The low levels of the bare nuclei of PH₄⁺ with one electron, PH₄¹⁸⁺

Nucleus 1 (charge 15) is at the origin; nuclei 2–5 (charge 1) are 2.65 from the origin along (1,1,1), (1,−1,−1), (−1,1,−1) and (−1,−1,1). They are held fixed. An electron in ℝ³, at distances r₁, …, r₅ from them, has H = −½Δ − 15/r₁ − 1/r₂ − 1/r₃ − 1/r₄ − 1/r₅ in atomic units. Which levels lie below −10.125, and in what order?

Bounds are rounded outwards (lower ones down, upper ones up), with the filled levels and the nuclear repulsion rounded down. Gaps come from the printed bounds.

The point group Td makes the sites within {2–5} equivalent. Its 5 symmetry sectors are named here by a function that belongs to each, about the centroid, (s) being the invariant one; (x²−y²) is 2-fold, and (x,y,z) and (z(x²−y²)) are 3-fold. The second level of (s) is called 2(s). One s orbital on each of the 5 sites spans 2×(s) and (x,y,z), and the 15 p orbitals span (s), 3×(x,y,z), (x²−y²) and (z(x²−y²)).

Charge 15 alone has shells at −225/2, −225/8 and −25/2, and the others add −1.51 at its site. First-order perturbation theory within each shell is uncertified, and its states, described in brackets, needn't resemble the true ones. Matched to each sector's levels by rank, it puts 1(s) (1s) near −114.0, 1(x,y,z) (2p) near −29.63, 2(s) (2s) near −29.63, 2(x,y,z) (mostly 3d) near −14.02, 3(s) (3s) near −14.01, 1(x²−y²) (3d) near −14.01 and 3(x,y,z) (mostly 3p) near −14.00.

By Birman–Schwinger, the levels below −(4.5)²/2 are as many as the eigenvalues above 4.5 of Σ ZᵢPᵢₙ/n, where Zᵢ is site i's charge and Pᵢₙ projects on its shell n of Sturmians (hydrogen orbitals with exponent 4.5) in the inner product of −½Δ + 10.125. Past shell N, replacing 1/n by 0 can only lower that count, and by 1/(N+1) only raise it. The larger count is finite once 19/(N+1) < 4.5, from N = 4 on. Interval arithmetic gives these numbers of levels in each sector, and of states in all:
N | (s) | (x,y,z) | (x²−y²) | others | states | time
2 | ≥2 | ≥1 | ≥0 | ≥0 | ≥5 | 7 ms
3 | ≥3 | ≥3 | ≥1 | ≥0 | ≥14 | 10 ms
4 | 3–6 | 3–7 | 1–2 | 0–1 | 14–34 | 30 ms
6 | 3 | 3 | 1 | 0 | 14 | 70 ms
So exactly 14 states, not counting spin, lie below −10.125.

Moving the exponent from 4.5 until a count changes encloses each level E.
level | N=4 (0.1 s) | N=8 (0.2 s) | N=16 (5.6 s) | functions | last gap/(−E)
1(s) | [−125, −112] | [−119.3, −112.4] | [−116.1, −112.5] | 422 | 3%
2(s) | [−34.5, −28.1] | [−31.6, −28.1] | [−30.28, −29.37] | 422 | 3%
3(s) | [−16.9, −12.5] | [−15.0, −13.2] | [−14.33, −13.87] | 422 | 3%
1(x,y,z) | [−34.5, −28.1] | [−31.6, −28.1] | [−30.1, −28.8] | 1036 | 5%
2(x,y,z) | [−16.9, −12.5] | [−15, −13] | [−14.29, −13.75] | 1036 | 4%
3(x,y,z) | [−16.9, −12.5] | [−14.9, −12.7] | [−14.11, −13.70] | 1036 | 3%
1(x²−y²) | [−16.9, −12.5] | [−14.9, −12.7] | [−14.10, −13.75] | 618 | 3%
Of 15 pairs of levels in different sectors, these columns order 9, 9 and 9. N = 16 proves 1(s) < (2(s), 1(x,y,z), overlapping) < (3(s), 2(x,y,z), 3(x,y,z), 1(x²−y²), not fully ordered).

The counts are also what Lehmann's method needs. If (H−λ)(H+10.125) is negative on the span of m independent trial functions of a sector, the top m of its counted levels lie above λ. With Ritz's upper bounds, even-tempered s, p, d and f Gaussians of that symmetry give
1(s) in [−114.0135, −114.0092], 2(s) in [−29.6388, −29.6339] and 3(s) in [−14.035, −14.004] (104 functions, 6.1 s);
1(x,y,z) in [−29.6368, −29.6338], 2(x,y,z) in [−14.032, −14.018] and 3(x,y,z) in [−14.013, −13.999] (135 functions, 17 s);
1(x²−y²) in [−14.019, −14.006] (50 functions, 10 s).
Taking the better of each pair of bounds, 1(s) < (2(s), 1(x,y,z), overlapping) < (3(s), 2(x,y,z), 1(x²−y²), 3(x,y,z), not fully ordered).

Among the pairs of levels in different sectors that the first-order estimate orders, these bounds confirm 9 and reverse none. With 18 electrons, as in PH₄⁺ at this fixed geometry, dropping their repulsion and filling these levels bounds the total energy below by −2(114.1) − 8(29.64) − 8(14.04) + 24.02 (nuclear repulsion) ≥ −553.7.

With all lengths times 0.5, N = 16 gives 1(s) in [−116.5, −114.2], 2(s) in [−31.55, −30.77], 1(x,y,z) in [−31.24, −30.92], 2(x,y,z) in [−15.73, −15.61], 3(s) in [−15.75, −15.38], 1(x²−y²) in [−15.478, −15.433] and 3(x,y,z) in [−15.45, −15.27]. These enclosures don't show that any pair changes order.